SU(3) electrons at fillings 1/2, 3/5 and 7/3 of the lowest Landau level, between two metal gates

Electrons with three degenerate flavours on the infinite plane are confined to the lowest Landau level, with ν particles per flux quantum. Lengths are in magnetic lengths ℓ, and energies in e²/ℓ. Metal planes lie at distance 3 on both sides. The pair potential is v(r) = Σⱼ (−1)ʲ/√(r² + 36j²), summed over all integers j, with transform v̂(k) = 2π tanh(3k)/k. We bound ε, the least interaction energy per particle less the uniform mean field, over all flavour states, in this projected model.

Bounds are rounded outwards: lower ones and their terms down, and upper ones (the trial states' energies) up. Gaps and percentages come from the printed numbers.

The guiding centres Rⱼ have a structure factor s = ⟨|Σⱼ exp(ik·Rⱼ)|²⟩/N ≥ 0, averaged over angles and without the mean density's peak. Write x = k² and [f] = ∫s f exp(−x/2) dx. A particle has on average aₘ = 2ν − 2(−1)ᵐ + [Lₘ] ≥ 0 partners of relative angular momentum m, with Laguerre's Lₘ(x). Swapping a pair's flavours gives −(−1)ᵐ, so the SU(3) generators' structure factor, also nonnegative, has moments [Lₘ]′ = 16/3 − (4/3)aₘ for even m and −16/3 + (2/3)aₘ for odd m. Pairs of holes can't be negative in number either, so aₘ ≥ 16 − 24/ν for odd m and 8 − 12/ν for even m. With U = v̂/(4π), ε = ε₀ + [U]/2, where ε₀ = −½∫U exp(−x/2) dx = −0.51498, rounded down. Since s ≥ 0, any W ≤ U has [W] ≤ [U], and any Y ≥ 0 has [Y] ≥ 0. A certificate is a W whose moment the constraints bound from below. Interval arithmetic proves each inequality for all x > 0.

ν = 1/2.
W = (1031/3000)L₀ + 0.032L₁ = 1127/3000 − 0.032x ≤ U
Y = 0.001L₀ ≥ 0

x | 0.5 | 1 | 2 | 4 | 7 | 10 | 15
U | 0.6871 | 0.4975 | 0.3534 | 0.2500 | 0.1890 | 0.1581 | 0.1291
W | 0.3597 | 0.3437 | 0.3117 | 0.2477 | 0.1517 | 0.0557 | −0.1043
Y | 0.0010 | 0.0010 | 0.0010 | 0.0010 | 0.0010 | 0.0010 | 0.0010

So [W] − [Y]′ = 0.618 − (1127/1500)ν + 0.345a₀ + 0.032a₁, and ε ≥ −0.5150 + 0.1211 = −0.3939.

ν = 3/5.
W = 0.314L₀ + 0.023L₁ = 0.337 − 0.023x ≤ U

x | 0.5 | 1 | 2 | 5 | 7 | 10 | 15
U | 0.6871 | 0.4975 | 0.3534 | 0.2236 | 0.1890 | 0.1581 | 0.1291
W | 0.3255 | 0.3140 | 0.2910 | 0.2220 | 0.1760 | 0.1070 | −0.0080

So [W] = 0.582 − 0.674ν + 0.314a₀ + 0.023a₁, and ε ≥ −0.5150 + 0.0888 = −0.4262.

ν = 7/3.
W = 0.289L₀ + 0.017L₁ = 0.306 − 0.017x ≤ U

x | 0.5 | 1 | 2 | 4 | 6 | 10 | 15
U | 0.6871 | 0.4975 | 0.3534 | 0.2500 | 0.2041 | 0.1581 | 0.1291
W | 0.2975 | 0.2890 | 0.2720 | 0.2380 | 0.2040 | 0.1360 | 0.0510

So [W] ≥ 0.03885 + 0.289(a₀ − 20/7) + 0.017(a₁ − 40/7), and ε ≥ −0.51498 + 0.01942 = −0.49556.

Upper bounds come from Hartree–Fock states with full flavours and one partly filled. Uniform occupation f of a flavour gives its particles fε₀.

State | ν = 1/2 | ν = 3/5 | ν = 7/3
uniform occupation | −0.257 | −0.308 | −0.4659
stripes | −0.327 (period 4) | −0.363 (period 4.1) | −0.4783 (period 4.2)
triangular Wigner crystal | −0.335 | −0.374 (of holes) | −0.4814
triangular crystal of 2-particle bubbles | −0.327 | −0.359 (of holes) | −0.4762

Optimized lower bounds follow, first from the pair constraints up to a given m, and last with one group of them left out.

Constraints | ν = 1/2 | ν = 3/5 | ν = 7/3 | Time
s ≥ 0 alone | −0.515 | −0.515 | −0.5150 | –
m ≤ 1 | −0.390 | −0.426 | −0.4956 | 0.04 s
m ≤ 3 | −0.390 | −0.426 | −0.4956 | 0.06 s
m ≤ 5 | −0.390 | −0.426 | −0.4954 | 0.09 s
m ≤ 7 | −0.390 | −0.425 | −0.4954 | 0.09 s
m ≤ 11 | −0.390 | −0.425 | −0.4954 | 0.1 s
m ≤ 15 | −0.390 | −0.425 | −0.4954 | 0.2 s
m ≤ 19 | −0.390 | −0.425 | −0.4954 | 0.3 s
m ≤ 19 without aₘ ≥ 0 | −0.515 | −0.515 | −0.4954 | –
m ≤ 19 without the flavour channel | −0.390 | −0.425 | −0.4954 | –
m ≤ 19 without hole pairs | – | – | −0.5150 | –

With gaps relative to the best trial energy:
At ν = 1/2, −0.390 ≤ ε ≤ −0.335 (16%); at maximal polarization, the pair constraints of the one partly filled flavour give ε ≥ −0.386.
At ν = 3/5, −0.425 ≤ ε ≤ −0.374 (14%); at maximal polarization, the pair constraints of the one partly filled flavour give ε ≥ −0.402.
At ν = 7/3, −0.4954 ≤ ε ≤ −0.4814 (2.9%); at maximal polarization, the pair constraints of the one partly filled flavour give ε ≥ −0.4859.

The first amplitudes at the relaxations' optima are uncertified, and 0 means under 0.0005.

m | 0 | 1 | 2 | 3 | 4 | 5 | 6 | 7
pseudopotential Vₘ | 0.669 | 0.239 | 0.139 | 0.0930 | 0.0669 | 0.0503 | 0.0390 | 0.0309
ν = 1/2: aₘ with pair constraints | 0 | 0 | 0.19 | 4.69 | 1.06 | 0 | 0 | 0
in the best trial state | 0 | 1.17 | 0 | 2.58 | 0 | 1.99 | 0 | 1.50
ν = 3/5: aₘ with pair constraints | 0 | 0 | 2.41 | 3.68 | 0 | 0 | 0 | 0
in the best trial state | 0 | 1.72 | 0 | 2.67 | 0 | 2.74 | 0 | 2.19
ν = 7/3: aₘ with pair constraints | 2.86 | 5.71 | 4.17 | 6.05 | 2.86 | 5.71 | 2.86 | 6.67